3-state Potts model on the trillium lattice, with J₁, J₂ and J₄

The infinite trillium lattice has sites (2,1,−1), (0,0,0), (−1,2,1), (1,−1,2), repeated with periods (4,0,0), (0,4,0) and (0,0,4), with metric R² = x² + y² + z². Each site has one of 3 colours s, and H = Σ J δ(sᵢ, sⱼ), counting each pair once, with couplings labelled by symmetry class.

class | R² | example | pairs per site
1 | 6 | (2,1,−1) to (0,0,0) | 3
2 | 14 | (0,0,0) to (3,2,1) | 6
4 | 22 | (0,0,0) to (−3,3,2) | 3

Bound the ground-state energy per site, E₀, for (J₁, J₂, J₄) = (2, 1, −1) and (5, −4, 4).

With spatial averages P = ⟨δ(sᵢ, sⱼ)⟩, the energy per site is E = 3J₁P₁ + 6J₂P₂ + 3J₄P₄. An inequality that holds in every state of a small cluster can be averaged over all the cluster's symmetry images. That makes it a linear constraint on these moments in any configuration, periodic or not. Below, a, b, c, … are the values on a cluster's sites, in order, and brackets give the classes of their pairs. Each step adds a constraint that the last optimum violates, and minimizes E again. The steps were picked from a wider search, with the final certificate known.

For (2, 1, −1), E = 6P₁ + 6P₂ − 3P₄. Term by term, E ≥ −3 at the moments (P₁, P₂, P₄) = (0, 0, 1).
On the tetrahedron a (0,0,0), b (3,2,1), c (1,3,2), d (2,1,3) [bc, bd, cd in class 1; ab, ac, ad in 2], unit weights give ⟨Σ N²⟩ = 4 + 6P₁ + 6P₂ ≥ 4+1+1, or L₁ = −1 + 3P₁ + 3P₂ ≥ 0. Here N is the total weight of the sites of one colour, and 3 integers with a given sum have the least Σ N² when as equal as possible. It was −1 at the last optimum; now linear programming gives E ≥ −1 at (0, 1/3, 1).
On the triangle a (1,−1,−2), b (0,0,0), c (3,2,1) [ab in 1; bc in 2; ac in 4], weights 1, 1, −1 give ⟨Σ N²⟩ = 3 + 2P₁ − 2P₂ − 2P₄ ≥ 1, or L₂ = 1 + P₁ − P₂ − P₄ ≥ 0. It was −1/3, but (1/6, 1/6, 1) still reaches −1.
On the tetrahedron a (0,0,0), b (2,−3,3), c (4,0,0), d (1,3,2) [da in 2; ab, bc, cd in 4], one of a = b, b = c, c = d, d ≠ a must fail. Their failure rates obey 3(1 − P₄) + (P₂) ≥ 1, or L₃ = 2 + P₂ − 3P₄ ≥ 0. It was −5/6; now E ≥ −2/7 at (1/21, 2/7, 16/21).
On a (1,3,−2), b (0,0,0), c (4,0,0), d (−1,2,1), e (1,3,2), f (2,1,3) [bd, de, ef in 1; ab, ad, be, bf, cf, df in 2; ae, bc in a further class 3, with R² = 16; ac, ce in 4; af, cd in a further class 5, with R² = 30], weights 1, 1, −1, 1, 1, 1 give ⟨Σ N²⟩ = 6 + 6P₁ + 8P₂ − 4P₄ ≥ 4+1+1, or L₄ = 3P₁ + 4P₂ − 2P₄ ≥ 0. It was −5/21; now E ≥ 0 at (0, 1/3, 2/3).
The certificate is E = (3/5)L₁ + (3/5)L₂ + (6/5)L₄, in which no term is negative. From above, a search of periodic cells suggests colour 1 where z ≡ 0 mod 3; colour 2 for 2; otherwise colour 3 (12-site cell). Per cell 0 of 36, 24 of 72 and 24 of 36 pairs are alike, which matches the optimum, so E₀ = 0.
Relative to the ordering energy (a uniformly random configuration’s energy minus this one’s), 3, the gap went 100%, 33%, 33%, 9.5%, 0, and dropping one constraint reopens it to 9.5% (L₄). Dropping just L₁ or L₂ costs nothing. For general couplings the multipliers are (6J₁ − 2J₂ + 7J₄)/5 on L₁, (6J₁ − 12J₂ − 3J₄)/5 on L₂ and (6J₂ − 3J₁ − 6J₄)/5 on L₄. Varying J₂ alone, the proof holds for 0 ≤ J₂ ≤ 5/4.

For (5, −4, 4), E = 15P₁ − 24P₂ + 12P₄. With L₁ to L₄, E ≥ −24 at (0, 1, 0).
On (0,0,0), (3,2,1), (1,3,2) [bc in 1; ab, ac in 2], weights −1, 1, 1 give ⟨Σ N²⟩ = 3 + 2P₁ − 4P₂ ≥ 1, or L₅ = 1 + P₁ − 2P₂ ≥ 0. It was −1; now E ≥ −12 at (0, 1/2, 0).
On the sites of L₁, weights −1, 1, 1, 1 give ⟨Σ N²⟩ = 4 + 6P₁ − 6P₂ ≥ 1+1, or L₆ = 1 + 3P₁ − 3P₂ ≥ 0. It was −1/2; now E ≥ −11 at (1/3, 2/3, 0).
On the tetrahedron a (1,3,−2), b (0,0,0), c (4,0,0), d (1,3,2) [ab, bd in 2; ad, bc in 3; ac, cd in 4], weights 1, −1, 1, 1 give ⟨Σ N²⟩ = 4 − 4P₂ + 4P₄ ≥ 1+1, or L₇ = 1 − 2P₂ + 2P₄ ≥ 0. It was −1/3; now E ≥ −19/2 at (1/6, 1/2, 0).
On a (4,0,−4), b (3,−2,−3), c (3,2,−3), d (1,−1,−2), e (5,−1,−2), f (1,3,−2), g (0,0,0), k (4,0,0), l (0,4,0), m (−1,2,1), o (3,2,1), p (1,3,2), with [ab] for δ(a, b), add these lines, whose means follow the arrows:
  6([ab] + [ae] + [be] + [lm] + [lp] + [mp]) + 4([ac] + [bd] + [cf] + [dg] + [ek] + [fl] + [gm] + [ko] + [op]) → 72P₁
  −3([ad] + [bk] + [ce] + [fm] + [gp] + [lo]) − 6([cd] + [ck] + [dk] + [fg] + [fo] + [go]) → −54P₂
  10([cg] + [do] + [fk]) + 9([af] + [bg] + [cl] + [dm] + [eo] + [kp]) → 84P₄
  5([ak] + [bc] + [de] + [fp] + [gl] + [mo]) − 10([co] + [df] + [gk]) → 0, in class 3
Over 3¹² states the least sum is −12, so L₈ = 2 + 12P₁ − 9P₂ + 14P₄ ≥ 0. It was −1/2; now E ≥ −160/17 at (10/51, 9/17, 1/34).
On a (2,1,−1), b (0,0,0), c (4,0,0), d (2,−3,3) [ab, ac in 1; bc in 3; bd, cd in 4; ad in a further class 6, with R² = 32], unit weights give ⟨Σ N²⟩ = 4 + 4P₁ + 4P₄ + 2P₃ + 2P₆ ≥ 4+1+1, or −1 + 2P₁ + 2P₄ + P₃ + P₆ ≥ 0. On a (0,0,0), b (4,0,0), c (3,2,1), d (1,−1,2), e (1,3,2) [ad, bc, ce in 1; ac, ae, bd, cd in 2; ab, de in 3; be in 4], weights −1, 1, 1, −1, 1 give ⟨Σ N²⟩ = 5 + 6P₁ − 8P₂ + 2P₄ − 4P₃ ≥ 1, or 2 + 3P₁ − 4P₂ + P₄ − 2P₃ ≥ 0. On a (0,0,0), b (4,0,0), c (−1,−2,1), d (2,−3,3), e (2,1,3) [ac in 1; ae, be, cd in 2; ab, de in 3; ad, bd, ce in 4; bc in 5], weights 1, 1, −1, 1, −1 give ⟨Σ N²⟩ = 5 − 2P₁ − 6P₂ + 6P₄ − 2P₅ ≥ 1, or 2 − P₁ − 3P₂ + 3P₄ − P₅ ≥ 0. On a (2,1,−1), b (4,0,0), c (0,4,0), d (3,2,1), e (1,−1,2) [ab, ad, bd in 1; ac, ae, be, cd, de in 2; ce in 5; bc in 6], weights 1, 1, −1, 1, −1 give ⟨Σ N²⟩ = 5 + 6P₁ − 10P₂ + 2P₅ − 2P₆ ≥ 1, or 2 + 3P₁ − 5P₂ + P₅ − P₆ ≥ 0. Adding these four with weights 2, 1, 2 and 2 cancels P₃, P₅ and P₆ and leaves L₉ = 8 + 11P₁ − 20P₂ + 11P₄ ≥ 0. It was −11/102; now E ≥ −493/53 at (89/477, 248/477, 5/159).
The certificate is E + 493/53 = (55/53)L₆ + (3/53)L₈ + (54/53)L₉. Take colour 1 where x + y − z ≡ 0 mod 3; colour 2 for 1; otherwise colour 3 (12-site cell). Per cell 9 of 36, 36 of 72 and 0 of 36 pairs are alike, and the moments are (1/4, 1/2, 0), so −493/53 ≤ E₀ ≤ −33/4. The gap, (55/53)·(1/4) + (3/53)·(1/2) + (54/53)·(3/4) = 223/212, comes from L₆ = 1/4, L₈ = 1/2 and L₉ = 3/4. The search did not close it.
Relative to the ordering energy, 1 + 33/4 = 37/4, the gap went 170%, 41%, 30%, 14%, 13%, 11%, and dropping one constraint widens it to 17% (L₆), 12% (L₈) or 13% (L₉). The simpler choice of colour 1 everywhere has moments (1, 1, 1), so the certificate's nonzero terms are L₆ = 1, L₈ = 19 and L₉ = 10, and it lies (55/53)·1 + (3/53)·19 + (54/53)·10 = 652/53 above the lower bound.

The searches whose results were kept took 0.8 s.